A one-dimensional mixture of one Bose gas and one Fermi gas with contact repulsion

Spinless particles fill an infinite line, with ħ = 1, total density 1 and pair potentials λc δ(x − x′). We bound the ground-state energy per particle, E, at λ = 0.05, 0.1, 0.5 and 2.

Species | Density | Mass | c with A | c with B
A (boson) | 0.5 | 1 | 4 | 4
B (fermion) | 0.5 | 0.5 | 4 | –

Bounds on E and e(γ) are rounded outwards (lower ones down, upper ones up). Gaps come from the printed numbers.

A Lieb–Liniger gas of density n, inverse mass μ and coupling g has the energy density μn³e(γ)/2, with γ = g/(μn). Here e rises from γ at weak coupling to π²/3, and is enclosed from its integral equation, at the unrounded γ. The lowest state of any symmetry is bosonic, so this is a lower bound for any set of species that share μ and g. Split H into such pieces, where the μ's of those that hold a species add to at most its 1/mass, and the g's of those that hold a pair to at most its λc. The pieces' energies add to a lower bound. Like fermions never meet, so their coupling counts as ∞.

λ | Piece | n | μ | g | γ | e(γ) ≥ | Energy
0.05 | AB | 1 | 0.086 | 0.2 | 2.33 | 1.1580 | 0.04979
0.05 | B | 0.5 | 1.914 | ∞ | ∞ | 3.2898 | 0.39354
So E ≥ 0.4433.
0.1 | AB | 1 | 0.17 | 0.4 | 2.35 | 1.166 | 0.0991
0.1 | B | 0.5 | 1.83 | ∞ | ∞ | 3.289 | 0.3762
So E ≥ 0.475.
0.5 | AB | 1 | 0.86 | 2 | 2.33 | 1.158 | 0.4979
0.5 | B | 0.5 | 1.14 | ∞ | ∞ | 3.289 | 0.2343
So E ≥ 0.732.
2 | AB | 1 | 1 | 8 | 8.00 | 2.146 | 1.073
2 | B | 0.5 | 1 | ∞ | ∞ | 3.289 | 0.206
So E ≥ 1.27.

From above, a group of species shares one Lieb–Liniger wavefunction, with μ averaged over its particles and g over its pairs. Groups that overlap are independent, and add the mean field λc n n′ for each two of their species. Separate domains divide the line; n is then the density inside one, and its energy is weighted by its share.

λ | Group | Domain (share) | n | μ | g | γ | e(γ) ≤ | Energy
0.05 | A | 1 (1) | 0.5 | 1 | 0.2 | 0.400 | 0.3030 | 0.01894
0.05 | B | 1 (1) | 0.5 | 2 | ∞ | ∞ | 3.290 | 0.41125
Mean field adds 0.05000, so E ≤ 0.4802.
0.1 | A | 1 (1) | 0.5 | 1 | 0.4 | 0.800 | 0.5372 | 0.0336
0.1 | B | 1 (1) | 0.5 | 2 | ∞ | ∞ | 3.290 | 0.4113
Mean field adds 0.1000, so E ≤ 0.545.
0.5 | A | 1 (1) | 0.5 | 1 | 2 | 4.00 | 1.585 | 0.0991
0.5 | B | 1 (1) | 0.5 | 2 | ∞ | ∞ | 3.290 | 0.4113
Mean field adds 0.5000, so E ≤ 1.011.
2 | A | 1 (0.38) | 25/19 | 1 | 8 | 6.08 | 1.930 | 0.835
2 | B | 2 (0.62) | 25/31 | 2 | ∞ | ∞ | 3.290 | 1.070
So E ≤ 1.91.

Method | λ = 0.05 | λ = 0.1 | λ = 0.5 | λ = 2
E ≥, pieces of one species (0.02 s per λ) | 0.4301 | 0.444 | 0.510 | 0.57
E ≥, pieces of up to two species (0.02 s) | 0.4433 | 0.475 | 0.732 | 1.27
E ≤, all independent | 0.4802 | 0.545 | 1.011 | 2.58
E ≤, one group | 2.4675 | 2.468 | 2.468 | 2.47
E ≤, all apart | 0.7174 | 0.848 | 1.348 | 1.91
E ≤, best grouping | 0.4802 | 0.545 | 1.011 | 1.91
best gap/upper bound | 7.7% | 13% | 28% | 34%